Spectral gap of a quantum graph with 13 vertices and 13 wires

The wires are BD, DI, DJ, FG, FI, GL of length 1; AB, BC, BE, EF, EK, GH, IM of length 2. The Hamiltonian is −d²/dx², with ψ continuous and outgoing slopes that add up to zero at each vertex, so λ₁ = 0. Bound the gap λ₂. Which wire's length matters most?

Bounds are rounded outwards (lower ones down, upper ones up). Percentages and ratios come from the printed bounds.

Cutting AB, BC, DJ, EK, FG, GH, GL or IM disconnects the graph, so rearrangement compares it only with an interval of the same length 20 (Nicaise): λ₂ ≥ π²/400 ≥ 0.0246.

From above, take ψ linear on each wire, with A = −6, B = −4, C = −6, D = −2, E = −1, F = 3, G = 7, H = 10, I = 1, J = −2, K = −2, L = 8, M = 1.

wire | ℓ | ∫ψ′² | ∫ψ | ∫ψ²
AB | 2 | 2 | −10 | 152/3
BC | 2 | 2 | −10 | 152/3
BD | 1 | 4 | −3 | 28/3
BE | 2 | 9/2 | −5 | 14
DI | 1 | 9 | −1/2 | 1
DJ | 1 | 0 | −2 | 4
EF | 2 | 8 | 2 | 14/3
EK | 2 | 1/2 | −3 | 14/3
FG | 1 | 16 | 5 | 79/3
FI | 1 | 4 | 2 | 13/3
GH | 2 | 9/2 | 17 | 146
GL | 1 | 1 | 15/2 | 169/3
IM | 2 | 0 | 2 | 2
all | 20 | 111/2 | 2 | 374

With its mean removed, λ₂ ≤ (111/2)/(374 − 2²/20) = 185/1246 ≤ 0.1485.

On all such functions, ∫ψ′² − 0.144∫ψ² has the diagonal (0.404, 2.164, 0.404, 2.856, 1.212, 2.308, 2.308, 0.404, 2.308, 0.952, 0.404, 0.952, 0.404) and the off-diagonals −1.024 for ℓ = 1 and −0.548 for ℓ = 2. Of its pivots 0.404, 1.42, 0.193, 1.31, 0.244, 1.08, 1.33, 0.179, −15.4, 1.69, 0.306, 0.014, 0.202, one is negative, so these functions' gap exceeds 0.144. The rest of a general ψ vanishes at the vertices, adds its energy without a cross term, and costs at least π²/4. By Cauchy–Schwarz, 1/λ₂ ≤ 1/0.144 + 4/π², so λ₂ ≥ 0.1360. Dividing the wires into equal elements, the same two arguments give:

length | nodes | lower | upper | width/upper | time
1 | 20 | 0.1399 | 0.1420 | 1.5% | 1 ms
1/2 | 40 | 0.14019 | 0.14070 | 0.36% | 2 ms
1/4 | 80 | 0.14026 | 0.14039 | 0.093% | 7 ms
1/8 | 160 | 0.140281 | 0.140313 | 0.023% | 20 ms

On a wire of length ℓ, a solution of energy k² is fixed by its end values, which allows an exact count. The number of levels below k² is Σ⌊kℓ/π⌋ plus the number of negative Gaussian pivots of the vertex matrix with diagonal Σ cot kℓ and off-diagonals −1/sin kℓ.

Here every kℓ is below π, so only the pivots count.

k | pivots, A to M | count
0.37454 | 1.08, 3.76, 0.503, 3.39, 0.463, 1.51, 1.22, −0.698, 253, 4.23, 0.803, 0.013, 0.0073 | 1
0.37455 | 1.08, 3.76, 0.503, 3.39, 0.463, 1.50, 1.20, −0.729, 248, 4.23, 0.802, 0.013, −0.00045 | 2

The count alone gives 0.1402802 ≤ λ₂ ≤ 0.1402878, and its lower bound is 5.7 times the first one. The elements' best lower bound is sharper, so in all 0.140281 ≤ λ₂ ≤ 0.1402878.

Shortening a wire cannot lower λ₂. Here each in turn loses a length of 1/2.

wire | trial ψ at its vertices | new λ₂ ≥ | new λ₂ ≤ | change of midpoint
EF | −1, 3 | 0.14714 | 0.14715 | +4.9%
FG | 3, 7 | 0.16542 | 0.16543 | +18%
BE | −4, −1 | 0.14470 | 0.14471 | +3.2%
DI | −2, 1 | 0.15068 | 0.15069 | +7.4%
GH | 7, 10 | 0.15678 | 0.15679 | +12%
AB | −6, −4 | 0.14559 | 0.14560 | +3.8%
BC | −4, −6 | 0.14559 | 0.14560 | +3.8%
BD | −4, −2 | 0.14840 | 0.14841 | +5.8%
FI | 3, 1 | 0.14839 | 0.14840 | +5.8%
EK | −1, −2 | 0.14070 | 0.14071 | +0.30%
GL | 7, 8 | 0.15050 | 0.15051 | +7.3%
DJ | −2, −2 | 0.14105 | 0.14106 | +0.55%
IM | 1, 1 | 0.14043 | 0.14044 | +0.11%

Among these, the largest rise is 18%, for FG.